Handy–Bessis bounds for the well 2 exp(3x) − 12 exp(2x) + 0.25 exp(−2x)

A particle on the whole line has H = ½p² + V, with V = 2 exp(3x) − 12 exp(2x) + 0.25 exp(−2x) and ħ = m = 1. Bound the lowest level, E₀.

Bounds, including derived ones, are rounded outwards (lower ones down, upper ones up). Widths and widening factors come from the printed numbers.

In z = eˣ the potential is 2z³ − 12z² + 0.25z⁻², and a prime is d/dx = z d/dz. The lowest state has no node, so μₜ = ∫zᵗψ dx are the moments of a positive measure. For a test function h, (H − E)h = R with
  R = −0.5h″ + (2z³ − 12z² + 0.25z⁻² − E)h.
At E = E₀, ∫Rψ dx = 0. Taking h = zᵗ for any integer t gives
  2μₜ₊₃ − 12μₜ₊₂ − [0.5t² + E]μₜ + 0.25μₜ₋₂ = 0
With μ₀ = 1, in terms of E, μ₁, μ₋₁, μ₂ and μ₋₂,
  μ₃ = 0.5E + 6μ₂ − 0.125μ₋₂
  μ₋₃ = 48μ₁ + 2μ₋₁ + 4Eμ₋₁ − 8μ₂
  μ₄ = 3E + 0.25μ₁ + 0.5Eμ₁ − 0.125μ₋₁ + 36μ₂ − 0.75μ₋₂
  μ₋₄ = 48 − 8μ₁ + 8μ₋₂ + 4Eμ₋₂

Their Hankel matrix must be positive, also when weighted by z. Where that fails, some h has R > 0, which the integral above forbids at E₀. At E = −60,
  h = 0.1z² − 1.7z + 10.08 − 24z⁻¹ + 20z⁻² + z⁻³
  h″ = 0.4z² − 1.7z − 24z⁻¹ + 80z⁻² + 9z⁻³
  R = 0.2z⁵ − 4.6z⁴ + 40.56z³ − 163.16z² + 226.85z + 366.825 − 1440.425z⁻¹ + 1162.52z⁻² + 49.5z⁻³ + 5z⁻⁴ + 0.25z⁻⁵
R is positive for z > 0, with minimum 0.049 at z ≈ 4.02. As h > 0 too, the local energy E + R/h exceeds E, and E₀ > −60 (Barta).
At E = −58,
  h = 0.1z³ − 1.8z² + 12.36z − 40.954 + 70.26z⁻¹ − 60z⁻² + 20z⁻³ + z⁻⁴
  h″ = 0.9z³ − 7.2z² + 12.36z + 70.26z⁻¹ − 240z⁻² + 180z⁻³ + 16z⁻⁴
  R = 0.2z⁶ − 4.8z⁵ + 46.32z⁴ − 224.878z³ + 531.168z² − 252.395z − 1615.782 + 3805.04z⁻¹ − 3382.2385z⁻² + 1087.565z⁻³ + 35z⁻⁴ + 5z⁻⁵ + 0.25z⁻⁶
R is positive for z > 0, with minimum 0.018 at z ≈ 3.84. Also h > 0, so E₀ > −58.
At E = −36,
  h = 0.03z³ − 0.9z² + 10.1z − 51.72 + 124.7z⁻¹ − 140z⁻² + 60z⁻³ + z⁻⁴
  h″ = 0.27z³ − 3.6z² + 10.1z + 124.7z⁻¹ − 560z⁻² + 540z⁻³ + 16z⁻⁴
  R = 0.06z⁶ − 2.16z⁵ + 31z⁴ − 223.695z³ + 839.44z² − 1417.8425z − 62.145 + 3711.375z⁻¹ − 4784.93z⁻² + 1921.175z⁻³ − 7z⁻⁴ + 15z⁻⁵ + 0.25z⁻⁶
R is positive for z > 0, with minimum 0.044 at z ≈ 2.22. Here h changes sign at z ≈ 2.05 and 5.49. Kept only where h < 0, so that hR < 0, the test function is a trial state of energy below E, so E₀ < −36.
The table has the best bounds found as more moments are used, each with an exactly checked h. Diagonalization guides the search for E. The interval's width is relative to the first excitation energy, E₁ − E₀ ≈ 16.7.

moments | matrix size | E₀ | width | seconds
z⁻³ to z³ | 4 | ≥ −64.1 | — | 0.03
z⁻⁴ to z⁴ | 5 | ≥ −63.8 | — | 0.04
z⁻⁵ to z⁵ | 6 | ≥ −58.8 | — | 0.05
z⁻⁶ to z⁶ | 7 | [−57.3, −41.8] | 0.93 | 0.07
z⁻⁷ to z⁷ | 8 | [−57.0, −52.2] | 0.29 | 0.08
z⁻⁸ to z⁸ | 9 | [−55.3, −52.2] | 0.19 | 0.09
z⁻¹⁰ to z¹⁰ | 11 | [−55.02, −54.26] | 0.046 | 0.1
z⁻¹² to z¹² | 13 | [−54.64, −54.42] | 0.013 | 0.2
z⁻¹⁴ to z¹⁴ | 15 | [−54.566, −54.507] | 0.0035 | 0.2
z⁻¹⁶ to z¹⁶ | 17 | [−54.562, −54.539] | 0.0014 | 0.2

With moments from z⁻¹⁰ to z¹⁰: leaving out the matrix weighted by z widens the interval to [−55.5, −53.9], by a factor of 2.1.

Let E* be the lowest level for V = 2 exp(3x) − 6 exp(2x) + 0.25 exp(−2x). With test functions h,
  R = −0.5h″ + (2z³ − 6z² + 0.25z⁻² − E)h
  2μₜ₊₃ − 6μₜ₊₂ − [0.5t² + E]μₜ + 0.25μₜ₋₂ = 0
  μ₃ = 0.5E + 3μ₂ − 0.125μ₋₂
  μ₋₃ = 24μ₁ + 2μ₋₁ + 4Eμ₋₁ − 8μ₂
  μ₄ = 1.5E + 0.25μ₁ + 0.5Eμ₁ − 0.125μ₋₁ + 9μ₂ − 0.375μ₋₂
At E = −6.7,
  h = 60z² − 600z + 1850 − 1700z⁻¹ + 600z⁻² + z⁻³
  h″ = 240z² − 600z − 1700z⁻¹ + 2400z⁻² + 9z⁻³
  R = 120z⁵ − 1560z⁴ + 7300z³ − 14218z² + 7680z + 8812 − 10696z⁻¹ + 3282.5z⁻² − 422.8z⁻³ + 150z⁻⁴ + 0.25z⁻⁵
R is positive for z > 0, with minimum 9.2 at z ≈ 2.00. Also h > 0, so E* > −6.7.
At E = 3,
  h = 600z³ − 8000z² + 40000z − 73000 + 29000z⁻¹ − 4000z⁻² + 200z⁻³ + z⁻⁴
  h″ = 5400z³ − 32000z² + 40000z + 29000z⁻¹ − 16000z⁻² + 1800z⁻³ + 16z⁻⁴
  R = 1200z⁶ − 19600z⁵ + 128000z⁴ − 390500z³ + 536000z² − 321850z + 241400 − 92698z⁻¹ + 1744z⁻² + 5750z⁻³ − 1011z⁻⁴ + 50z⁻⁵ + 0.25z⁻⁶
R is positive for z > 0, with minimum 3000 at z ≈ 0.303. Here h changes sign at z ≈ 0.272 and 2.92, so E* < 3.
Moments from z⁻¹⁶ to z¹⁶ put E* in [−4.7825, −4.7794], and E* − E₀ in [49.7565, 49.7826].